A lower bound worked in full for nitrogen dioxide (NO₂), (5e, 4o)

The model geometry is C2v, with these bond lengths in Å: each N–O 1.18. Angle: O1–N–O2 135°. H is the Coulomb Hamiltonian of 5 electrons in the 4 natural orbitals of a ²A₁ CASSCF/cc-pVDZ solution, with 9 inner orbitals (5 a₁, 4 b₂) kept full.

Orbitals (C2v labels; main atomic weights):
1 (b₁): π(N–O); N 2p 51%, O 2p 48%
2 (a₂): nonbonding π; O 2p 99%
3 (a₁): in-plane π*(N–O); O 2p 42%, N 2p 41%
4 (b₁): π*(N–O); O 2p 49%, N 2p 48%

With E_pq = Σ_σ a†_pσ a_qσ, and leaving out the constant energy of the nuclei and inner orbitals, H = Σ h_pq E_pq + ½ Σ (pq|rs)(E_pq E_rs − δ_qr E_ps). The integrals below, rounded to whole millihartrees (mEh), define this finite model, whose lower bounds say nothing about the continuum. Those not related to them by permutation symmetry are zero.
h₁₁ = −2502, h₂₂ = −2199, h₃₃ = −2259, h₄₄ = −2031, h₁₄ = 72
(11|11) = 513, (22|22) = 514, (33|33) = 562, (44|44) = 545, (11|22) = 454, (11|33) = 477, (11|44) = 515, (22|33) = 418, (22|44) = 492, (33|44) = 491
(12|12) = 147, (13|13) = 18, (14|14) = 126, (23|23) = 10, (24|24) = 168, (34|34) = 25
(11|14) = −48, (12|24) = 149, (13|34) = −11, (14|22) = 73, (14|33) = −54, (14|44) = −13

Enclose its lowest doublet energy E by a trial state and a certificate short enough to check.

Energy bounds are rounded outwards (lower ones down, upper ones up), and floors on eigenvalues and the certificate's constant are rounded down. Gaps come from the printed energies.

The determinant Φ with occupations |2210⟩ has E₀ = 2h₁₁ + 2h₂₂ + h₃₃ + (11|11) + (22|22) + 4(11|22) + 2(11|33) + 2(22|33) − 2(12|12) − (13|13) − (23|23) = −7350. These orthogonal functions have its spin:
E₄₂²Φ/2, with coupling to Φ (24|24) = 168, lies −2h₂₂ + 2h₄₄ − (22|22) + (44|44) − 4(11|22) + 4(11|44) − 2(22|33) + 2(33|44) + 2(12|12) − 2(14|14) + (23|23) − (34|34) = 784 above it
E₄₁²Φ/2, with coupling to Φ (14|14) = 126, lies −2h₁₁ + 2h₄₄ − (11|11) + (44|44) − 4(11|22) − 2(11|33) + 4(22|44) + 2(33|44) + 2(12|12) + (13|13) − 2(24|24) − (34|34) = 1105 above it
On Φ and these, H − E₀ has the lower triangle [0; 168, 784; 126, 147, 1105]. The coefficients 1, −0.19, −0.09 give E ≤ −7350 − 44.2397/1.0442 ≤ −7392.36. Full CI, which is numerically exact, gives E ≤ −7392.804, so the correlation energy E₀ − E is 42.804 mEh.

On 5 electrons, H is a sum over pairs of K = (h + h′)/4 + v, where h and h′ act on the pair's two electrons and v is their repulsion. A doublet has on average 4 singlet and 6 triplet pairs. Each costs at least K's lowest eigenvalue for its spin (the D condition). The normalized pair 11 has 2×(−2502)/4 + 513 = −738.0, and 12 has (−2502 − 2199)/4 + 454 ± 147. Here are K's blocks, as rounded lower triangles, each with a floor on its eigenvalues that was proved by exact elimination.
Singlet 11, 14, 22, 33, 44: [−738.0; −42.4, −492.3; 147.0, 210.7, −585.5; 18.0, −15.6, 10.0, −567.5; 126.0, 7.1, 168.0, 25.0, −470.5] ≥ −891.2
Singlet 12, 24: [−574.3; 240.0, −397.5] ≥ −741.7
Singlet 13, 34: [−695.3; −47.0, −556.5] ≥ −709.8
Singlet 23: −686.5
Triplet 12, 24: [−868.3; 58.0, −733.5] ≥ −889.9
Triplet 13, 34: [−731.3; 25.0, −606.5] ≥ −736.2
Triplet 14: at least −744.3
Triplet 23: −706.5
So E ≥ −4×891.2 − 6×889.9 = −8904.2, a gap of 3531% of the correlation energy.

Holes give the Q condition. The full shell has the Fock elements F₁₁ = −2502 + 513 + 2×454 − 147 + 2×477 − 18 + 2×515 − 126 = 612, F₂₂ = −2199 + 514 + 2×454 − 147 + 2×418 − 10 + 2×492 − 168 = 718, F₃₃ = −2259 + 562 + 2×477 − 18 + 2×418 − 10 + 2×491 − 25 = 1022, F₄₄ = −2031 + 545 + 2×515 − 126 + 2×492 − 168 + 2×491 − 25 = 1191 and F₁₄ = −89, and the energy tr(h + F) = −5448. Its 3 holes have −F for h and the same repulsion, and form 1.5 singlet and 1.5 triplet pairs.
Singlet 11, 14, 22, 33, 44: [−99.0; −4.9, −260.5; 147.0, 210.7, −204.0; 18.0, −15.6, 10.0, −460.0; 126.0, 44.5, 168.0, 25.0, −646.0] ≥ −714.0
Singlet 12, 24: [−64.0; 266.5, −294.5] ≥ −469.7
Singlet 13, 34: [−322.0; −20.5, −590.5] ≥ −592.1
Singlet 23: −442.0
Triplet 12, 24: [−358.0; 31.5, −630.5] ≥ −634.1
Triplet 13, 34: [−358.0; −1.5, −640.5] ≥ −640.6
Triplet 14: −512.5
Triplet 23: −462.0
So E ≥ −5448 − 1.5×714.0 − 1.5×640.6 = −7479.9, a gap of 203%.

Subtracting squares first does better. Let γ_pq = ⟨E_pq⟩ and Γ_pq,rs = Σ_στ ⟨a†_pσ a†_qτ a_sτ a_rσ⟩ = Γ_qp,sr = Γ_rs,pq in a real state, so that ⟨H⟩ = Σ h_pq γ_pq + ½ Σ (pr|qs) Γ_pq,rs. ‖B‖² is ⟨B†B⟩ summed over any spin components, P†_pq = a†_p↑a†_q↓ + a†_q↑a†_p↓ (one term if p = q), and σ_pq = a†_p σ a_q with Pauli's matrices.
s₁ = ‖P†₂₄ + 0.8P†₁₂‖² = 3.28 − 0.64γ₁₁ − 1.64γ₂₂ − γ₄₄ − 1.6γ₁₄ + 0.64Γ₁₂,₁₂ + 0.64Γ₁₂,₂₁ + Γ₂₄,₂₄ + Γ₂₄,₄₂ + 1.6Γ₁₂,₂₄ + 1.6Γ₁₂,₄₂
s₂ = ‖P†₁₄ + 0.63P†₂₂ + 0.12P†₄₄‖² = 2.4113 − γ₁₁ − 0.3969γ₂₂ − 1.0144γ₄₄ − 0.24γ₁₄ + Γ₁₄,₁₄ + Γ₁₄,₄₁ + 0.19845Γ₂₂,₂₂ + 0.0072Γ₄₄,₄₄ + 1.26Γ₁₄,₂₂ + 0.24Γ₁₄,₄₄ + 0.0756Γ₂₂,₄₄
s₃ = ‖E₁₂ + 0.22E₂₄ − 0.16E₂₁ + 0.07E₄₂‖² = 0.0256γ₁₁ + 1.0049γ₂₂ + 0.0484γ₄₄ − 0.0704γ₁₄ + 1.0256Γ₁₂,₂₁ + 0.0533Γ₂₄,₄₂ − 0.32Γ₁₁,₂₂ + 0.0696Γ₁₂,₂₄ + 0.4176Γ₁₄,₂₂ + 0.0308Γ₂₂,₄₄
s₄ = ‖P†₁₁ + 0.72P†₂₂ + 0.23P†₄₄‖² = 1.5713 − γ₁₁ − 0.5184γ₂₂ − 0.0529γ₄₄ + 0.5Γ₁₁,₁₁ + 0.2592Γ₂₂,₂₂ + 0.02645Γ₄₄,₄₄ + 0.72Γ₁₁,₂₂ + 0.23Γ₁₁,₄₄ + 0.1656Γ₂₂,₄₄
s₅ = ‖σ₁₁ + 0.53σ₄₄‖² = 3γ₁₁ + 0.8427γ₄₄ − 3Γ₁₁,₁₁ − 1.06Γ₁₄,₁₄ − 2.12Γ₁₄,₄₁ − 0.8427Γ₄₄,₄₄
s₆ = ‖P†₁₁ + 0.31P†₃₃‖² = 1.0961 − γ₁₁ − 0.0961γ₃₃ + 0.5Γ₁₁,₁₁ + 0.04805Γ₃₃,₃₃ + 0.31Γ₁₁,₃₃
s₇ = ‖E₃₄ − 0.83E₁₃ − 0.11E₃₁‖² = 0.0121γ₁₁ + 0.6889γ₃₃ + γ₄₄ − 0.22γ₁₄ + 0.701Γ₁₃,₃₁ + Γ₃₄,₄₃ + 0.1826Γ₁₁,₃₃ − 0.22Γ₁₃,₃₄ − 1.66Γ₁₄,₃₃
s₈ = ‖σ₁₄ − 0.1σ₄₁ + 0.09σ₃₃‖² = 0.03γ₁₁ + 0.0243γ₃₃ + 3γ₄₄ − 2.02Γ₁₄,₁₄ − 1.01Γ₁₄,₄₁ − 0.0243Γ₃₃,₃₃ + 0.6Γ₁₁,₄₄ − 0.324Γ₁₃,₃₄ − 0.162Γ₁₃,₄₃
s₉ = ‖E₂₄ + 0.5E₂₁ + 0.17E₄₂ − 0.16E₁₂‖² = 0.25γ₁₁ + 0.0545γ₂₂ + γ₄₄ + γ₁₄ + 0.2756Γ₁₂,₂₁ + 1.0289Γ₂₄,₄₂ − 0.16Γ₁₁,₂₂ + 0.9456Γ₁₂,₂₄ − 0.15Γ₁₄,₂₂ + 0.34Γ₂₂,₄₄
s₁₀ = ‖σ₄₄ + 0.24σ₂₂‖² = 0.1728γ₂₂ + 3γ₄₄ − 0.1728Γ₂₂,₂₂ − 0.48Γ₂₄,₂₄ − 0.96Γ₂₄,₄₂ − 3Γ₄₄,₄₄

In ⟨H⟩ − 152.7s₁ − 231s₂ − 24s₃ − 214s₄ − 28.8s₅ − 42.1s₆ − 12s₇ − 55s₈ − 55s₉ − 53.1s₁₀, these coefficients change:
constant: −3.28×152.7 − 2.4113×231 − 1.5713×214 − 1.0961×42.1 ≥ −1440.28
γ₁₁: −2502 + 0.64×152.7 + 231 − 0.0256×24 + 214 − 3×28.8 + 42.1 − 0.0121×12 − 0.03×55 − 0.25×55 ≈ −2019.73
γ₂₂: −2199 + 1.64×152.7 + 0.3969×231 − 1.0049×24 + 0.5184×214 − 0.0545×55 − 0.1728×53.1 ≈ −1782.24
γ₃₃: −2259 + 0.0961×42.1 − 0.6889×12 − 0.0243×55 ≈ −2264.56
γ₄₄: −2031 + 152.7 + 1.0144×231 − 0.0484×24 + 0.0529×214 − 0.8427×28.8 − 12 − 3×55 − 55 − 3×53.1 ≈ −2049.38
γ₁₄: 144 + 1.6×152.7 + 0.24×231 + 0.0704×24 + 0.22×12 − 55 ≈ 393.09
Γ₁₁,₁₁: 256.5 − 0.5×214 + 3×28.8 − 0.5×42.1 = 214.85
Γ₁₂,₁₂: 454 − 0.64×152.7 ≈ 356.27
Γ₁₂,₂₁: 147 − 0.64×152.7 − 1.0256×24 − 0.2756×55 ≈ 9.5
Γ₁₃,₃₁: 18 − 0.701×12 ≈ 9.59
Γ₁₄,₁₄: 515 − 231 + 1.06×28.8 + 2.02×55 ≈ 425.63
Γ₁₄,₄₁: 126 − 231 + 2.12×28.8 + 1.01×55 ≈ 11.61
Γ₂₂,₂₂: 257 − 0.19845×231 − 0.2592×214 + 0.1728×53.1 ≈ 164.86
Γ₂₄,₂₄: 492 − 152.7 + 0.48×53.1 ≈ 364.79
Γ₂₄,₄₂: 168 − 152.7 − 0.0533×24 − 1.0289×55 + 0.96×53.1 ≈ 8.41
Γ₃₃,₃₃: 281 − 0.04805×42.1 + 0.0243×55 ≈ 280.31
Γ₃₄,₄₃: 25 − 12 = 13
Γ₄₄,₄₄: 272.5 − 0.0072×231 − 0.02645×214 + 0.8427×28.8 + 3×53.1 ≈ 448.75
Γ₁₁,₂₂: 147 + 0.32×24 − 0.72×214 + 0.16×55 = 9.4
Γ₁₁,₃₃: 18 − 0.31×42.1 − 0.1826×12 ≈ 2.76
Γ₁₁,₄₄: 126 − 0.23×214 − 0.6×55 = 43.78
Γ₁₂,₂₄: 298 − 1.6×152.7 − 0.0696×24 − 0.9456×55 ≈ 0
Γ₁₂,₄₂: 146 − 1.6×152.7 = −98.32
Γ₁₃,₃₄: −22 + 0.22×12 + 0.324×55 = −1.54
Γ₁₃,₄₃: −108 + 0.162×55 = −99.09
Γ₁₄,₂₂: 298 − 1.26×231 − 0.4176×24 + 0.15×55 ≈ 5.17
Γ₁₄,₃₃: −22 + 1.66×12 = −2.08
Γ₁₄,₄₄: −26 − 0.24×231 = −81.44
Γ₂₂,₄₄: 168 − 0.0756×231 − 0.0308×24 − 0.1656×214 − 0.34×55 ≈ 95.66
Sharing each, unrounded, among its equal moments gives new integrals, and a new K.
Singlet 11, 14, 22, 33, 44: [−580.17; 1.61, −580.04; 9.40, 3.65, −561.39; 2.76, −1.47, 10.00, −571.65; 43.78, 11.90, 95.66, 25.00, −127.20] ≥ −584.63
Singlet 12, 24: [−584.72; −0.02, −584.71] ≥ −584.74
Singlet 13, 34: [−584.48; −1.18, −574.49] ≥ −584.63
Singlet 23: at least −583.70
Triplet 12, 24: [−603.72; 0.02, −601.53] ≥ −603.73
Triplet 13, 34: [−603.66; −0.36, −600.49] ≥ −603.71
Triplet 14: at least −603.26
Triplet 23: at least −603.70
So E ≥ −1440.28 − 4×584.74 − 6×603.73 = −7401.62, a gap of 21%, and with the short trial state −7401.62 ≤ E ≤ −7392.36.

What each square buys, with the weights optimized afresh each time:
square | E ≥ with those up to it | E ≥ with all but it
s₁ | −8236 | −7841
s₂ | −8002 | −7681
s₃ | −7852 | −7493.9
s₄ | −7722 | −7796
s₅ | −7563.0 | −7659
s₆ | −7505.0 | −7421.6
s₇ | −7484.7 | −7436.9
s₈ | −7474.1 | −7476.1
s₉ | −7441.2 | −7472.1
s₁₀ | −7400.2 | −7441.2

A semidefinite program over all squares of aa, a†a† and a†a (DQG) certifies −7394.419 (a gap of 3.8%, in 0.03 s). Adding T1 and T2′, the sums of two squares of cubic operators whose three-electron terms cancel, gives −7392.805 (exact but for rounding).